Proving the ground-state spin of a seven-site cluster with 10 bonds as a hopping varies

The seven sites have one orbital each, and the 10 bonds are 1–2–3–4–5, 1–3, 1–6, 2–5, 2–7, 3–6 and 3–7. The Hamiltonian is H = −t Σ hᵢⱼ + U Σ nᵢ↑nᵢ↓ + V Σ (nᵢ − 1)(nⱼ − 1), where hᵢⱼ = Σσ (c†ᵢσ cⱼσ + h.c.) hops along a bond. Here t = 1, U = 6 and V = 3 on the bonds, so energies are in units of t.

Let H(λ) be this Hamiltonian with the hopping on 2–5 multiplied by λ. E(S) is the finite model's lowest energy with four electrons and total spin S. Which spin is lowest at each point of 0.2 ≤ λ ≤ 0.8?

Lower bounds are rounded down, intervals where the spin is proved are rounded inwards, and those that contain a crossing outwards. Percentages come from the printed intervals.

Values on a grid prove nothing in between, but each E is a minimum of functions linear in λ, and so is concave. It therefore lies above the chord through any two lower bounds, between their points, and below the straight line ⟨H(λ)⟩ of any one trial state, whose slope is that state's hopping energy on the scaled bonds per unit λ. The lower bounds below come from verified Cholesky factorizations (the numbers of multiplets are 196 for S = 0 and 210 for S = 1; 0.1 s in all), and the lines from the lowest state at each point, rounded upwards.

λ | E(0) ≥ | line above E(0) | E(1) ≥ | line above E(1) | other spins ≥
0.2 | −6.2087 | −6.232 + 0.1168λ | −6.2218 | −6.1938 − 0.1394λ | −2.7616
0.5 | −6.2606 | −6.0209 − 0.4791λ | −6.2757 | −6.1645 − 0.2222λ | −2.8011
0.55 | −6.2871 | −5.9663 − 0.583λ | −6.2872 | −6.1565 − 0.2374λ | −2.8095
0.8 | −6.4929 | −5.6604 − 1.0405λ | −6.3567 | −6.0999 − 0.3208λ | −2.8591

The lines above E(1) from λ = 0.2 and 0.5 meet at λ ≈ 0.3539, at a height of −6.2431. The nearest rival chord, under E(0), is at −6.2353 there and clears both ends too, so S = 1 on that whole interval. The points were chosen one at a time, each near the middle of a long stretch that was still open. Using every interval's chords and the lines from its two ends, they decide this much:

point added | proved | share of the range left open
0.2 and 0.8 | S = 1 on (0.2, 0.238); S = 0 on (0.634, 0.8) | 66%
0.5 | S = 1 on (0.2, 0.527); S = 0 on (0.573, 0.8) | 7.7%
0.55 | S = 1 on (0.2, 0.5498); S = 0 on (0.5509, 0.8) | 0.18%

The triplet and the singlet cross somewhere in 0.5498 ≤ λ ≤ 0.5509. At λ = 0.55 their lines' slopes are −0.2374 and −0.583, so raising λ favours the singlet.